He⁺ in a spherical cavity with a screening cloud and a Neumann wall: Temple and Lehmann bounds

In atomic units, H = −½∇² − 2/r + 0.3 − 0.004r² acts in the 3D continuum region r < 5, with ∂ψ/∂r = 0 at r = 5. The terms after the first two are the potential of a uniform cloud of charge −1 that fills the ball. Enclose E, the lowest level with ℓ = 2. Levels are counted within that sector.

Bounds, including intermediate ones, are rounded outwards (lower ones down, upper ones up). Gaps and percentages come from the printed numbers.

If E < ρ ≤ E₂, the second level, then (H − E)(H − ρ) ≥ 0. That gives Temple's E ≥ ⟨H⟩ − variance/(ρ − ⟨H⟩) whenever ⟨H⟩ < ρ. A polynomial with one node whose local energy Hψ/ψ is proved to exceed 0.549 shows that E₂ does too. Rounding down, take ρ = 0.54.

Put r = 5x and write the radial function as r² f(x). On 0 < x < 1,
  Hf = [−x f″ − 6f′ − (20 − 15x + 5x³)f]/(50x).
The measure is x⁶ dx, and f needs f′(1) = −2f(1). The first three basis functions are
  f₁ = 3 − 2x,  Hf₁ = −(24/25)/x + 17/10 − (3/5)x − (3/10)x² + (1/5)x³
  f₂ = 4x − 3x²,  Hf₂ = −(12/25)/x − 19/25 + (12/5)x − (9/10)x² − (2/5)x³ + (3/10)x⁴
  f₃ = 5x² − 4x³,  Hf₃ = −7/5 − (2/25)x + (31/10)x² − (6/5)x³ − ½x⁴ + (2/5)x⁵
i, j | ⟨fᵢ, fⱼ⟩ | ⟨fᵢ, Hfⱼ⟩ | ⟨Hfᵢ, Hfⱼ⟩
1, 1 | 29/126 | −47/4620 | 54783/25025000
1, 2 | 19/90 | −17/2310 | 232307/75075000
2, 2 | 97/495 | −8/2275 | 46742/9384375
1, 3 | 32/165 | −679/128700 | 84853/22522500
2, 3 | 2/11 | −1411/2252250 | 602263/90090000
3, 3 | 73/429 | 137/45045 | 494369/51051000

Alone, f₁ has ⟨H⟩ = −141/3190 ≈ −0.04420 and variance 0.007558. Subtracting 0.007558/0.5842 ≈ 0.01294 gives E ≥ −0.0572.
The 2×2 secular equation 185185ε² − 105575ε − 6377 = 0 has roots −0.055080 and 0.62519 (rounded up), so E ≤ −0.055080. Lehmann's vector, which maximizes the Temple bound, is near
  f = 3f₁ − f₂ = 9 − 10x + 3x²,
  Hf = −(12/5)/x + 293/50 − (21/5)x + x³ − (3/10)x⁴,
with ⟨H⟩ = −45873/901550 ≈ −0.050882 and variance 0.003524. Subtracting 0.003524/0.5909 ≈ 0.005964 gives E ≥ −0.05685.
The 3×3 secular equation ε³ − 2.31903ε² + 0.870882ε + 0.0567269 ≈ 0 has roots −0.056446, 0.55076 and 1.8248 (rounded up), so E ≤ −0.056446. Lehmann's vector is near
  f = 9f₁ − 4f₂ + f₃ = 27 − 34x + 17x² − 4x³,
  Hf = −(168/25)/x + 847/50 − (377/25)x + 4x² + (11/5)x³ − (17/10)x⁴ + (2/5)x⁵,
with ⟨H⟩ ≈ −0.049783 and variance 0.004151. Subtracting 0.004151/0.5898 ≈ 0.007038 gives E ≥ −0.05683.

More polynomials close the gap, which is given relative to Δ = E₂ − E ≈ 0.606:
functions | Ritz upper | Temple with Ritz's vector | Lehmann lower | gap/Δ | seconds
1 | −0.044 | −0.058 | −0.058 | 0.023 | 0.001
2 | −0.0550 | −0.0592 | −0.0568 | 0.0030 | 0.003
3 | −0.05644 | −0.05706 | −0.05680 | 5.9e-4 | 0.003
4 | −0.056546 | −0.056597 | −0.056591 | 7.4e-5 | 0.005
6 | −0.056551170 | −0.056551256 | −0.056551241 | 1.2e-7 | 0.008
8 | −0.056551174163 | −0.056551174191 | −0.056551174185 | 3.6e-11 | 0.01

At ρ = 0.54, raising the lower bound from −0.05680 to −0.056551174185 closes 69% of the 3-function gap.

The sector's lowest level of H + gr² is concave in g, with slope ⟨r²⟩. Local-energy bounds put it above −0.04026 at g = 0.001, above −0.07295 at g = −0.001 and below −0.05655 at g = 0. The two chords give 16.29 ≤ ⟨r²⟩ ≤ 16.40.